Lattice gas on the square bilayer, with a hard core, V₃, V₄ and V₅

The infinite square bilayer consists of the integer points (x, y, z) with z = 0 or 1, with metric R² = x² + y² + z². Each site has an occupation n = 0 or 1, and H = Σ V nᵢnⱼ, counting each pair once, with couplings labelled by symmetry class. No two particles may form a pair of class 1, 1′, 2 or 2′.

class | R² | example | pairs per site
1 | 1 | (0,0,0) to (1,0,0), Δz = 0 | 2
1′ | 1 | (0,0,0) to (0,0,1), Δz = ±1 | 1/2
2 | 2 | (0,0,0) to (1,0,1), Δz = ±1 | 2
2′ | 2 | (0,0,0) to (1,1,0), Δz = 0 | 2
3 | 3 | (0,0,0) to (1,1,1) | 2
4 | 4 | (0,0,0) to (2,0,0) | 2
5 | 5 | (0,0,0) to (2,1,0), Δz = 0 | 4

Bound the least energy per site E₀ at each density θ from 0 to close packing, for (V₃, V₄, V₅) = (5, 4, 2), (8, −3, −4), (8, −4, 5) and (12, 3, 5).

With spatial averages θ = ⟨n⟩ and P = ⟨nᵢnⱼ⟩, the energy per site is E = 2V₃P₃ + 2V₄P₄ + 4V₅P₅. An inequality that holds in every state of a small cluster can be averaged over all the cluster's symmetry images. That makes it a linear constraint on these moments in any configuration, periodic or not. Below, a, b, c, … are the values on a cluster's sites, in order, and brackets give the classes of their pairs. Coexisting domains of two structures attain the chord between their points (θ, E). Kanamori's method proves a chord to be E₀ by writing E minus the chord as a sum of nonnegative terms.

For (5, 4, 2), E = 10P₃ + 8P₄ + 8P₅. A search of periodic cells suggests these structures, with moments (θ, P₃, P₄, P₅):
I: the empty lattice; (0, 0, 0, 0); E = 0
II: particles only at (0,0,0), (0,2,1), with periods (2,2,0), (2,−2,0) (16-site cell); (1/8, 0, 0, 0); E = 0
III: particles only where 2x − y + 3z ≡ 0 mod 6 (12-site cell); (1/6, 1/12, 0, 1/24); E = 7/6
IV: particles only at (0,0,0), (1,1,1), with periods (2,0,0), (0,2,0) (8-site cell); (1/4, 1/4, 1/4, 0); E = 9/2

Chord I–II is exact, as E = 10P₃ + 8P₄ + 8P₅ ≥ 0.
On the 8-site cluster a (0,−1,0), b (−1,0,0), c (0,0,0), d (1,0,0), e (−1,1,0), f (0,1,0), g (1,1,0), k (0,0,1) [ab, ac, ad, ak, bc, be, bf, bk, cd, ce, cf, cg, ck, df, dg, dk, ef, fg, fk excluded; ek, gk in class 3; af, bd, eg in 4; ae, ag, bg, de in 5], the integer N = a+b+c+d+e+f+g+k has ⟨N⟩ = 8θ and ⟨N²⟩ = 8θ + 4P₃ + 6P₄ + 8P₅, so (N−1)(N−2) ≥ 0 gives L₁ = 1 − 8θ + 2P₃ + 3P₄ + 4P₅ ≥ 0.
On the cube a (0,0,0), b (1,0,0), c (0,1,0), d (1,1,0), e (0,0,1), f (1,0,1), g (0,1,1), k (1,1,1) [ab, ac, ad, ae, af, ag, bc, bd, be, bf, bk, cd, ce, cg, ck, df, dg, dk, ef, eg, ek, fg, fk, gk excluded; ak, bg, cf, de in 3], N = a+b+c+d+e+f+g+k has ⟨N⟩ = 8θ and ⟨N²⟩ = 8θ + 8P₃, so (N−1)(N−2) ≥ 0 gives L₂ = 1 − 8θ + 4P₃ ≥ 0.
Chord II–III is exact, as E − (28θ − 7/2) = 2L₁ + (3/2)L₂ + 2P₄ ≥ 0.
On a (0,−1,0), b (−1,0,0), c (0,0,0), d (1,0,0), e (0,1,0), f (1,1,0), g (0,0,1) [ab, ac, ad, ag, bc, be, bg, cd, ce, cf, cg, de, df, dg, ef, eg excluded; fg in 3; ae, bd in 4; af, bf in 5], N = a+b+c+d+e+f+g has ⟨N⟩ = 7θ and ⟨N²⟩ = 7θ + 2P₃ + 4P₄ + 4P₅, so (N−1)(N−2) ≥ 0 gives L₃ = 1 − 7θ + P₃ + 2P₄ + 2P₅ ≥ 0.
Chord III–IV is exact, as E − (40θ − 11/2) = (3/2)L₂ + 4L₃ ≥ 0.
On (0,0,0), (1,1,1) [in class 3], L₄ = ⟨a(1−b)⟩ = θ − P₃ ≥ 0.
Also 1/4 − θ = (1/4)L₂ + L₄, so IV is close-packed.

So at chemical potential μ the ground state has θ = 1/8 for 0 < μ < 28 and θ = 1/6 for 28 < μ < 40. A linear program at fixed θ also bounds E₀, starting from the range that the one-site moment leaves each term alone (Fréchet's inequalities). The table gives its bound at the θ of II, III and IV as larger clusters are admitted, and the worst gap there, relative to |E| = 9/2 of IV.

θ | 1/8 | 1/6 | 1/4 | gap
each term alone (Fréchet) | 0 | 0 | 0 | 100%
plus L on ≤ 7 sites | 0 | 2/3 | 3 | 33%
plus L on ≤ 8 sites | 0 | 7/6 | 9/2 | 0

For (8, −3, −4), E = 16P₃ − 6P₄ − 16P₅. The candidates are:
I: θ = 0, E = 0
V: particles only at (0,0,1), with periods (2,0,0), (1,2,0) (8-site cell); (1/8, 0, 1/16, 1/16); E = −11/8
IV: θ = 1/4, E = 5/2

On (0,0,0), (2,0,0), (0,1,0) [ac excluded; ab in 4; bc in 5], (a−b+c)(a−b+c−1) ≥ 0 gives L₅ = θ − P₄ − P₅ ≥ 0.
On the tetrahedron a (−1,−1,0), b (1,0,0), c (0,1,0), d (0,0,1) [bc, bd, cd excluded; ad in 3; ab, ac in 5], N = b+c+d−a has ⟨N⟩ = 2θ and ⟨N²⟩ = 4θ − 2P₃ − 4P₅, so N(N−1) ≥ 0 gives L₆ = θ − P₃ − 2P₅ ≥ 0.
Chord I–V is exact, as E + 11θ = 6L₅ + 5L₆ + 21P₃ ≥ 0.
Chord V–IV is exact, as E − (31θ − 21/4) = (21/4)L₂ + 6L₅ + 5L₆ ≥ 0.
So θ = 1/8 for −11 < μ < 31. At θ = 1/4 the linear program's bound, with Fréchet's inequalities always kept, drops from 5/2 to 0 without L₆. No other single L matters there.

For (8, −4, 5), E = 16P₃ − 8P₄ + 20P₅. The candidates are:
I: θ = 0, E = 0
VI: particles only at (0,0,0), with periods (2,0,0), (0,2,0) (8-site cell); (1/8, 0, 1/8, 0); E = −1
IV: θ = 1/4, E = 2

Chord I–VI is exact, as E + 8θ = 8L₅ + 16P₃ + 28P₅ ≥ 0.
Chord VI–IV is exact, as E − (24θ − 4) = 4L₂ + 8L₅ + 28P₅ ≥ 0.
So θ = 1/8 for −8 < μ < 24.

For (12, 3, 5), E = 24P₃ + 6P₄ + 20P₅. The candidates are:
I: θ = 0, E = 0
II: θ = 1/8, E = 0
IV: θ = 1/4, E = 15/2

Chord I–II is exact, as E = 24P₃ + 6P₄ + 20P₅ ≥ 0.
On a (0,−1,0), b (1,−1,0), c (−1,0,0), d (0,0,0), e (1,0,0), f (2,0,0), g (−1,1,0), k (0,1,0), l (1,1,0), m (2,1,0), o (0,2,0), p (1,2,0), add these lines, whose means follow the arrows:
  −(a + b + c + f + g + m + o + p) − 2(d + e + k + l) → −16θ
  ak + bl + ce + df + do + ep + gl + km → 8P₄
  af + ag + al + bc + bk + bm + cl + co + dm + dp + eg + eo + fk + fp + gp + mo → 16P₅
Over 79 allowed states the least sum is −2, so L₇ = 1 − 8θ + 4P₄ + 8P₅ ≥ 0.
Chord II–IV is exact, as E − (60θ − 15/2) = 6L₂ + (3/2)L₇ + 8P₅ ≥ 0.
So θ = 1/8 for 0 < μ < 60.

The searches whose results were kept took 0.1 s, with candidate clusters and inequalities already listed.